Weighted clusters for a compass–Γ-type model on the bilayer honeycomb lattice, K = (−1, −1, −1), Γ = −0.3

Spins 1/2 with Pauli matrices σ = (X, Y, Z) sit on the infinite bilayer honeycomb lattice. Its 2D cell has four sites (A1, A2, B1, B2), and B2(0,−1) is B2 shifted by (0,−1) cells. Each cell's eight bonds form three symmetry classes:
class 1, K₁ = −1: x-bonds A1–B2, A1–B2(0,−1); y-bonds A2–B1, A2–B1(0,1) (in a layer, making chains)
class 2, K₂ = −1: x-bond A2–B1(1,0); y-bond A1–B2(−1,0) (in a layer, making dimers)
class 3, K₃ = −1: x-bond A2–B2; y-bond A1–B1 (rungs, making dimers)
H = Σ K σᵞᵢσᵞⱼ + Γ Σ (σᵅᵢσᵝⱼ + σᵝᵢσᵅⱼ) counts each bond once, with Γ = −0.3. Here γ is the bond's own axis, and α and β are the other two. Bound the ground-state energy per site, e.

Bounds are rounded outwards (lower ones down, upper ones up). Gaps and percentages come from the printed numbers.

Let k₁, k₂, k₃ be the means of ⟨σᵞσᵞ⟩ over each class and g₁, g₂, g₃ those of ⟨σᵅσᵝ + σᵝσᵅ⟩ over each class. Then e = −k₁ − 0.5 k₂ − 0.5 k₃ − 0.3 g₁ − 0.15 g₂ − 0.15 g₃. A symmetry that permutes the bonds' axes permutes X, Y and Z with them, by a rotation that includes time reversal if the permutation is odd. One bond is diagonal in Bell states, with levels 1, 1, −0.4, −1.6. Term by term, e ≥ −2 × 1.6 = −3.2000.

Any state bounds e from above. These repeat a unit along the given cell vectors, perhaps with commuting or disjoint gates on top, so that interval arithmetic can evaluate them on the infinite lattice.
optimized unit | repeated by | e ≤
four unentangled spins | (1,0) (0,1) | −1.2432
four spins with 8 commuting gates exp(−iθSᶻSᶻ), one a bond, in local axes | (1,0) (0,1) | −1.3862
one 16-site cluster | (2,−1) (0,2) | −1.4098
one 12-site cluster joined by three 4-site gates | (1,1) (1,−2) | −1.4694

For Anderson's cluster bound, spread one cell's total couplings, −4 for k₁, −2 for k₂, −2 for k₃, −1.2 for g₁, −0.6 for g₂ and −0.6 for g₃, over the matching terms in a cluster, to make an operator W. Averaged over its symmetry copies, ⟨W⟩ = 4e in the ground state, so e ≥ λ/4 for its lowest eigenvalue λ. The weights can be tuned, and other terms added with weights that cancel over equivalent places, since neither changes that average. These are four of 28 clusters tried with tuned weights, each the best trade-off of bound and simplicity in its size range, except III, picked as a weaker contrast:
I, a class-1 bond with four of its six neighbours: A1, B2, A2, B1, A1(0,1), A1(1,0)
II, A1 with its four neighbours and three further sites: A1, B2(−1,0), B1, A2(−1,0), B2, B2(0,−1), A2, A2(0,−1)
III, a square with four of its eight neighbours: A1, B1, A2(−1,0), B2(−1,0), A2, A1(−1,0), A2(0,−1), A1(−1,1)
IV, A1 with its four neighbours and six further sites: A1, B2(−1,0), B1, A2(−1,0), B2, B2(0,−1), A1(1,0), A1(1,−1), B2(1,−1), A2, A2(0,−1)

The table has certified lower bounds on e, with the number of free weights in brackets. The gap is from a row's best bound to the best trial state's energy, relative to that energy's magnitude, 1.4694.
cluster | sites | bonds by class | equal weights | tuned weights | added pair terms | gap | seconds
I | 6 | 3+1+2 | −1.8694 | −1.7250 (6) | −1.6843 (60) | 15% | 1
II | 8 | 4+2+4 | −1.7843 | −1.6639 (8) | −1.6336 (52) | 11% | 3
III | 8 | 4+2+2 | −1.8015 | none free | −1.6733 (3) | 14% | 0.2
IV | 11 | 6+4+4 | −1.7645 | −1.6386 (12) | not run | 12% | 8
On II, tuned weights close 38% of the gap from −1.7843 and added pair terms 9.6%.

Number the sites of IV from 1 to 11. Each row's terms share its weight evenly.
for | terms | equal weight | mean in a ground state of that W | tuned weight
k₁ | 1–5, 1–6 | −4/3 | 0.608 | −2.31
k₁ | 3–10, 3–11 | −4/3 | 0.673 | −1.58
k₁ | 7–9, 8–9 | −4/3 | 0.791 | −0.11
k₂ | 1–2 | −0.5 | 0.430 | −0.6
k₂ | 3–4 | −0.5 | 0.368 | −0.8
k₂ | 5–7, 6–8 | −1 | 0.405 | −0.6
k₃ | 1–3 | −0.5 | 0.490 | −1.27
k₃ | 2–4 | −0.5 | 0.823 | −0.16
k₃ | 5–10, 6–11 | −1 | 0.603 | −0.57
g₁ | 1–5, 1–6 | −0.4 | 0.882 | −0.74
g₁ | 3–10, 3–11 | −0.4 | 0.900 | −0.45
g₁ | 7–9, 8–9 | −0.4 | 1.011 | −0.01
g₂ | 1–2 | −0.15 | 0.609 | −0.32
g₂ | 3–4 | −0.15 | 0.730 | −0.18
g₂ | 5–7, 6–8 | −0.3 | 0.889 | −0.1
g₃ | 1–3 | −0.15 | 0.626 | −0.62
g₃ | 2–4 | −0.15 | 1.658 | 0.05
g₃ | 5–10, 6–11 | −0.3 | 1.017 | −0.03
Equal weights let k₁ be 0.608 on 1–5 but 0.791 on the equivalent 7–9. Tuning gives these two terms the weights −1.2 and −0.055, and both means become 0.646 in a mixture of the tuned W's lowest states. With these rounded weights, interval Cholesky factorization proves W ≥ −6.5549, so e ≥ −1.6388. The table's −1.6386 comes from a separate certificate, with the weights tuned to seven decimals.

The best lower bound is the table's entry for II with added pair terms, whose certificate isn't printed. So −1.6336 ≤ e ≤ −1.4694, which is 0.2262 to 0.3904 below the unentangled state's −1.2432. Diagonalizing 16 sites with periods (2,−1) (0,2) gives an uncertified −1.5013.
uncertified mean | optimum of cluster II | best trial state | difference × coefficient in e
k₁ | 0.5823 | 0.5700 | 0.0123
k₂ | 0.4859 | 0.3821 | 0.0519
k₃ | 0.5251 | 0.5403 | −0.0076
g₁ | 0.8917 | 0.6908 | 0.0603
g₂ | 0.9562 | 0.7584 | 0.0297
g₃ | 0.8988 | 0.7812 | 0.0176
The last column adds up to 0.1642, which is cluster II's gap.

Retuning cluster II, without added terms, at other values of Γ gives these bounds, beside some of its uncertified means:
Γ | e ≥ | g₁ | g₂ | g₃
−0.9 | −2.8006 | 0.99 | 1.00 | 0.99
−0.7 | −2.4063 | 0.97 | 0.98 | 0.98
−0.5 | −2.0219 | 0.93 | 0.96 | 0.95
−0.1 | −1.3787 | 0.47 | 0.80 | 0.43
0.1 | −1.3787 | −0.47 | −0.79 | −0.43
0.5 | −2.0219 | −0.93 | −0.96 | −0.94
Used as a trial state at another Γ, the original ground state has energy e + (g₁ + 0.5 g₂ + 0.5 g₃)(Γ + 0.3), which can't be below that row's bound. Since e ≤ −1.4694, Γ = −0.1 gives g₁ + 0.5 g₂ + 0.5 g₃ ≥ (−1.3787 + 1.4694)/0.2 ≥ 0.453 and Γ = −0.9 gives g₁ + 0.5 g₂ + 0.5 g₃ ≤ (−2.8006 + 1.4694)/(−0.6) ≤ 2.219.